Boundary terms in a cluster bound for the Hubbard model on a chain with triangles and six sites per cell at n = 1

Spin-½ electrons move on an infinite one-dimensional lattice with sites A, B, C, D, E and F in each cell. Each cell's bonds, with the far end's cell offset in brackets, are of four types:
  α: A–D, A–F, D–E, E–F
  β: B–D, C–F
  γ: D–F
  δ: A–E(1)
Coordination numbers are 3 for A and E, 1 for B and C, and 4 for D and F.

  H = −Σ_bonds t T_ij + Σ_sites U d_i,

with T_ij = Σ_σ (c†_iσ c_jσ + h.c.), n_i = n_i↑ + n_i↓ and d_i = n_i↑ n_i↓. Here t = 1 and U = 10. There is n = 1 electron per site, and e is the ground-state energy per site.

Take the clusters I = A0 D0 F0 E1 and II = B0 C0 D0 F0, with sites numbered 1 to 4 in that order. Sites are named by position, so B1 is site B of cell 1. Which equalities between the means of equivalent operators raise their lower bound on e most, starting from equal weights?

Bounds are rounded outwards (lower ones down, upper ones up), and a tiny safety margin can shift even round values. Gaps and percentages come from the printed numbers.

Averaging a ground state over the lattice's symmetries keeps its energy and gives equivalent terms equal means. The equivalent sites are A ~ E, B ~ C and D ~ F. So if a cluster operator h has the same total coefficient, for each type of term, as one cell of H − μ Σ n_i, then 6e − 6μ = ⟨h⟩, which is at least the lowest level λ of h over all sectors of particle number and Sᶻ. Each bound has its own best μ, and a cluster's means refer to a mixture of the lowest states of h with the right density. Cluster I has the bonds α 12 13, γ 23, δ 14. Cluster II has the bonds β 13 24, γ 34. Equal weights on all their symmetric copies give
  h on I = −2(T_12 + T_13) − (2/3) T_23 − T_14 + 10(d_1 + d_4) + (20/3)(d_2 + d_3) − μ[(n_1 + n_4) + (2/3)(n_2 + n_3)],
  h on II = −(T_13 + T_24) − (1/3) T_34 + 10(d_1 + d_2) + (10/3)(d_3 + d_4) − μ[(n_1 + n_2) + (1/3)(n_3 + n_4)],
and, adding the two λ, e ≥ −0.6186 at μ ≈ 5.38. The largest sector has 36 states. Some of the means that should agree are (uncertified)
  d_1 in I 0.091, d_4 in I 0.007;
  d_2 in I 0.063, d_3 in II 0.037;
  T_23 in I 0.020, T_34 in II 0.193;
  n_1 in I 0.981, n_4 in I 0.999;
  n_2 in I 1.010, n_3 in II 0.995.

Upper bounds come from trial states. Uncorrelated sites, filled at random so as to minimize just the on-site terms, have energy 0. A Hartree–Fock state in a doubled cell (local spins up to 0.49, hardly any net spin) gives e ≤ −0.2298. Matrix-product states of bond dimension 16, 40 and 100 give e ≤ −0.2903, −0.2998 and −0.3010. A gap is the distance from a lower bound to −0.3010, relative to the energy 0.3010 gained over the uncorrelated sites.

If operators O₁ and O₂ are equivalent in the lattice, a multiple of O₁ − O₂ may be added to h, and the best one forces ⟨O₁⟩ = ⟨O₂⟩. Below, operators are averaged over the permutations generated by (2 3) in I, and by (1 2)(3 4) in II. We write S_i for the spin at i, P_ij = c†_i↑ c†_i↓ c_j↓ c_j↑ + h.c., X_ij = Σ_σ (c†_iσ c_jσ + h.c.) n_i,−σ and Y_ij = Σ_σ (c†_iσ c_jσ + h.c.)(n_i,−σ − n_j,−σ)². For the five types of operator whose means disagree most, among simple ones on up to three orbitals, imposing just the most violated relation gives
  S_2·S_3 in I − S_3·S_4 in II, with mean 0.232: e ≥ −0.5972;
  T_34 in II − T_23 in I, with mean 0.173: e ≥ −0.6148;
  Y_34 in II − Y_23 in I, with mean 0.169: e ≥ −0.6139;
  d_1 in I − d_4 in I, with mean 0.084: e ≥ −0.5775;
  n_4 d_1 in I − n_1 d_4 in I, with mean 0.084: e ≥ −0.5671.
Each step below makes such trials and keeps the best, reoptimizing all coefficients. An arrow is a translation, and ~ another symmetry.
step | O₁ | O₂ | their sites | ⟨O₁⟩, ⟨O₂⟩ before | both after | lower bound | its rise as a share of the starting gap
1 | n_4 d_1 in I | n_1 d_4 in I | E1 A0 ~ A0 E1 | 0.086, 0.002 | 0.040 | −0.5671 | 16%
2 | n_4 in I | n_1 in I | E1 ~ A0 | 1.038, 0.919 | 0.991 | −0.5341 | 10%
3 | d_1 in I | d_4 in I | A0 ~ E1 | 0.072, 0.041 | 0.058 | −0.5067 | 8.6%
4 | S_2·S_3 in I | S_3·S_4 in II | D0 F0 → D0 F0 | 0.216, −0.035 | 0.101 | −0.4896 | 5.4%
5 | X_23 in I | X_34 in II | D0 F0 → D0 F0 | 0.104, 0.049 | 0.088 | −0.4878 | 0.6%
6 | T_34 in II | T_23 in I | D0 F0 → D0 F0 | 0.170, 0.086 | 0.159 | −0.4793 | 2.7%
7 | P_34 in II | P_23 in I | D0 F0 → D0 F0 | 0.007, −0.001 | 0.004 | −0.4769 | 0.8%
8 | n_3 d_4 in II | n_2 d_3 in I | D0 F0 → D0 F0 | 0.038, 0.027 | 0.034 | −0.4760 | 0.3%
9 | Y_23 in I | Y_34 in II | D0 F0 → D0 F0 | 0.138, 0.129 | 0.133 | −0.4758 | 0.1%
10 | n_3 n_4 in II | n_2 n_3 in I | D0 F0 → D0 F0 | 0.986, 0.982 | 0.985 | −0.4758 | 0%

Steps 1, 4, 5, 7, 8, 9 and 10 bring in operators that h did not contain. Rounded to three decimals, the final certificate, at μ = 5.215, adds to h
  −0.049(n_4 d_1 in I − n_1 d_4 in I) + 5.296(n_4 in I − n_1 in I) + 10.172(d_1 in I − d_4 in I) + 0.394(S_2·S_3 in I − S_3·S_4 in II) + 2.164(X_23 in I − X_34 in II) + 0.864(T_34 in II − T_23 in I) + 4.124(P_34 in II − P_23 in I) + 0.756(n_3 d_4 in II − n_2 d_3 in I) + 0.167(Y_23 in I − Y_34 in II) + 0.116(n_3 n_4 in II − n_2 n_3 in I).
With 0, 1, 2, … electrons the lowest levels are about 0.00, −11.78, −17.98, −19.183, −19.182, −19.182, −18.05, −14.09, −3.41 on I; 0.00, −5.52, −10.97, −13.40, −14.963, −14.01, −9.95, −4.86, 0.83 on II. The proved minima give e ≥ [−19.1826 − 14.9626 + 5.215 × 6]/6 ≥ −0.4759. A separate certificate, not shown, has less rounded coefficients, and its own minima over all particle numbers give −0.4758.

Optimizing the weights of H's terms imposes 5 relations and gives −0.5018. Whole families add to that:
family | more relations | lower bound | share of that gap closed
+ X_ij | 2 | −0.4828 | 9.5%
+ S_i·S_j | 1 | −0.4894 | 6.2%
+ n_i n_j | 1 | −0.4971 | 2.3%
+ n_i d_j | 2 | −0.4973 | 2.2%
+ P_ij | 1 | −0.4980 | 1.9%
+ d_i d_j | 1 | −0.5004 | 0.7%
+ Y_ij | 1 | −0.5016 | 0.1%
+ the families on up to two orbitals together | 9 | −0.4756 | 13%
The single families' largest mismatches at the optimized weights are X_23 in I 0.067 against X_34 in II 0.006; S_2·S_3 in I 0.217 against S_3·S_4 in II −0.0001; n_3 n_4 in II 1.011 against n_2 n_3 in I 1.000; n_3 d_4 in II 0.039 against n_2 d_3 in I 0.034; P_34 in II 0.00003 against P_23 in I −0.011; d_3 d_4 in II 0.002 against d_2 d_3 in I 0.000; Y_34 in II 0.010 against Y_23 in I 0.000.
The last row took 0.2 s from a warm start, and the ten chosen relations reach 99.9% of its gain over their starting point.

The gap 0.1746 of the best bound splits among the terms of H by the difference of their uncertified means:
term | coefficient per site | mean in the bound | in the best trial state | part of the gap
d_i on A and E | 10/3 | 0.0565 | 0.0298 | −0.089
d_i on B and C | 10/3 | 0.0379 | 0.0175 | −0.068
d_i on D and F | 10/3 | 0.0376 | 0.0367 | −0.003
T_ij on α bonds | −2/3 | 0.6854 | 0.3231 | 0.242
T_ij on β bonds | −1/3 | 1.0170 | 0.6711 | 0.115
T_ij on γ bonds | −1/6 | 0.1562 | 0.2282 | −0.012
T_ij on δ bonds | −1/6 | 0.5618 | 0.6237 | −0.010

Result: −0.4756 ≤ e ≤ −0.3010, a gap of 58%. The lower bound comes from adding the families on up to two orbitals together, by a separate certificate that is not shown. The best mean-field energy found, −0.2298, is too high by 0.0712 to 0.2458.